Sum-rule bounds on the polarizability of PCO⁻

PCO⁻ is linear, in the order P–C–O along z. It has P–C = 1.62 Å and C–O = 1.21 Å. Ĥ is the Coulomb Hamiltonian of 6 electrons (24 more are frozen) in 6 orbitals: 9σ² 3π⁴ of Hartree–Fock (RHF) in aug-cc-pVDZ, and the 3 virtual combinations spanning their coupled response to an electric field along x. Its rounded integrals define a finite-basis problem, not the continuum one. Energies are in Eh, with totals counted from E(RHF) = −453.498 Eh. The Fock levels are 9σ −0.284 (81% on P), 3π −0.103 (70% on P), v₁ 0.310, v₂ 0.315 and v₃ 0.494. Percentages are uncertified weights of orbitals on atoms and, below, of vectors in excitations i → a of the RHF determinant (only the largest are listed).

ψ is the lowest of 52 ¹A₁ states (in C₂v). An excited state n, at ω above it, has strength s = |⟨n|X|ψ⟩|², where X sums the electrons' coordinates. Bound α_xx = 2Σs/ω in atomic units, from the sums m_k = Σsωᵏ, which are expectation values in ψ, and a sharp floor under ω. Bounds are rounded outwards. Widths are taken from the printed bounds; other table entries, intermediate steps and diagnostics use unrounded values.

X takes ψ into 43 excited ¹B₁ states, as 53% 3π → v₁, 28% 3π → v₃ and 17% 9σ → v₂. The lowest (95% 3π → v₁) has ω ≥ Δ = 0.224. Both ψ and Δ come from an untimed diagonalization, and are then verified. The sums are m₀ = 6.76594, m₁ = 2.27223, m₂ = 0.824601 and m₃ = 0.318898. Putting every ω at Δ gives Unsöld's α_xx ≤ 2m₀/Δ = 13.532/0.224 ≈ 60.5. The mean is a₁ = m₁/m₀ = 0.33583, so by convexity α_xx ≥ 13.532/0.33583 ≈ 40.2. With the variance b₁² = m₂/m₀ − a₁² ≈ 0.00909, the worst case is a 2×2 matrix with elements a₁, b₁ and a* that has one level at Δ. That needs a* = 0.224 + 0.00909/(0.33583 − 0.224) ≈ 0.3053, so α_xx ≤ 13.532/(0.33583 − 0.00909/0.3053) ≈ 44.3. From m₃ the true element is a₂ ≈ 0.3465, and 13.532/(0.33583 − 0.00909/0.3465) ≈ 43.70 is a lower bound again. In general the sums through m_2k fix k Lanczos steps, and α_xx = 2m₀/(a₁ − b₁²/(a₂ − b₂²/…)). As the derivatives of 1/ω alternate in sign, this is too low when cut off after a_k (Gauss), and too high when closed by the a* that puts a pole at Δ (Radau):
k | a_k | b_k | a* | α_xx ≥ | ≤ | width/middle
1 | 0.3358 | 0.09535 | 0.3053 | 40.2 | 44.3 | 9.7%
2 | 0.3465 | 0.1538 | 0.7986 | 43.70 | 44.06 | 0.82%
3 | 0.9437 | 0.3168 | 0.9153 | 43.999 | 44.042 | 0.098%
4 | 1.101 | 0.2554 | 0.5744 | 44.0333 | 44.0378 | 0.010%

The 4 steps take 0.7 ms. At k = 2, Gauss puts the rounded strengths 3.572 at 0.246 and 3.194 at 0.437, and Radau 2.734 at 0.224, 4.010 at 0.409 and 0.022 at 0.848. The uncertified spectrum's main lines are 2.75 at 0.225 (95% 3π → v₁) and 3.96 at 0.408 (60% 3π → v₃). Radau's pole at Δ gives 55% of its bound, and the real level 56% of α_xx. The upper side has 6.4% of the unrounded slack. The oscillator strengths sum to 2m₁ = 4.54, against 6 active electrons.

For comparison, coupled Hartree–Fock with all electrons and all of aug-cc-pVDZ gives α_xx = 48.0 (uncertified). At a frequency ν < 0.224, 2/ω becomes 1/(ω − ν) + 1/(ω + ν). At k = 4, the ν² coefficient of α_xx lies in [600.3, 601.5], and α_xx(ν) in:
ν | k = 1 | k = 2 | k = 4
0.067 | [41.9, 47.3] | [46.39, 47.00] | [46.954, 46.965]
0.13 | [47.3, 59.2] | [56.4, 58.7] | [58.494, 58.562]
0.2 | [62.4, 149.8] | [104, 147] | [141.9, 145.3]

Changing C–O from 1.21 Å, with new orbitals:
C–O | Δ | m₀ | a₁ | b₁ | α_xx at k = 1 | at k = 4
1.10 Å | 0.205 | 7.059 | 0.3189 | 0.101 | [44.2, 49.7] | [49.4754, 49.4825]
1.90 Å | 0.286 | 6.115 | 0.3829 | 0.0833 | [31.9, 33.7] | [33.5141, 33.5151]

So α_xx falls at each step from 1.10 Å to 1.90 Å.